Rydberg blockade on a pentagonal prism, at detuning Δ = 0.5

Among 10 atoms, the blockaded pairs are 1–2, 1–5, 1–6, 2–3, 2–7, 3–4, 3–8, 4–5, 4–9, 5–10, 6–7, 6–10, 7–8, 8–9, 9–10. No such pair may be doubly excited. In units of half the Rabi frequency, H = −Σ σˣᵢ − Δk on the allowed configurations, where k counts excited atoms and Δ = 0.5. Bound the lowest energy E₀.

Bounds, including those on Hψ/ψ, ⟨k⟩ and the cliques' levels, are rounded outwards (lower ones down, upper ones up). Widths come from the printed bounds.

Keeping the blockade only inside the cliques {1,6}, {2,3}, {4,9}, {5,10}, {7,8} enlarges the space, which can only lower the energy. Each clique is then a superatom whose drive grows as √size, with lowest level −(0.5 + √(0.25 + 4×2))/2 > −1.687, so E₀ ≥ −5×1.687 = −8.435.

Off-diagonal elements are ≤ 0, so E₀ ≥ min Hψ/ψ for any ψ > 0 (Barta). The N(k) configurations with k excitations leave at most F(k) atoms free to be excited. Take ψ = 0.74ᵏ. Then Hψ/ψ (last column) is lowest for an excited set that leaves the most free:
k | N | such a set | its free atoms | F | −k/0.74 − 0.5k − 0.74F ≥
0 | 1 | {} | {1…10} | 10 | −7.4
1 | 10 | {1} | {3,4,7,8,9,10} | 6 | −6.3
2 | 30 | {1,7} | {3,4,9,10} | 4 | −6.67
3 | 30 | {1,3,7} | {9,10} | 2 | −7.04
4 | 10 | {1,3,7,9} | {} | 0 | −7.41
So this ψ gives E₀ ≥ −7.41. From above, ψ = 0.75ᵏ weights the rows by N×0.5625ᵏ ≈ 1, 5.63, 9.49, 5.34, 1.00. The unrounded weights give ⟨k⟩ ≥ 1.987, so E₀ ≤ −(0.5 + 2/0.75)⟨k⟩ ≤ −6.29.

Now let ψ be any function of k. Barta gives E₀ ≥ −6.8 if every ratio r(k) = ψ(k+1)/ψ(k) has F(k)r(k) ≤ 6.8 − 0.5k − k/r(k−1). Rounding each down:
  r(0) = 6.8/10 → 0.68
  r(1) = (6.8 − 0.5 − 1/0.68)/6 → 0.804
  r(2) = (6.8 − 1 − 2/0.804)/4 → 0.828
  r(3) = (6.8 − 1.5 − 3/0.828)/2 → 0.838
and finally 6.8 − 2 − 4/0.838 ≈ 0.027 ≥ 0. This is a tridiagonal eigenproblem with squared off-diagonals (k+1)F(k) = 10, 12, 12, 8. Rayleigh's upper bound replaces F(k) by its mean (k+1)N(k+1)/N(k), giving 10, 2²×30/10 ≈ 12.0, 3²×30/30 ≈ 9.00, 4²×10/30 ≈ 5.33.

Barta's and Rayleigh's bounds, each optimized separately, with parameters counted after symmetry and widths relative to the 4.38223 that driving provably gains below −2:
  ψ(k), from the two tridiagonal eigenvalues (4 parameters): [−6.7957, −6.3280], 11%
  × a factor per free atom (5 parameters): [−6.4684, −6.3800], 2.0%
  × second-neighbour pair factors (7 parameters): [−6.38224, −6.38223], <0.001%
  eigenvector (all 81 configurations): [−6.38224, −6.38223]

Elsewhere ψ(k) gives [−2.09, −2.08] at Δ = −4, [−5.75, −5.40] at Δ = 0, [−10.94, −10.27] at Δ = 2 and [−80.40, −80.26] at Δ = 20. For large Δ the ends approach −4Δ − 8/Δ and −4Δ − 5.33/Δ.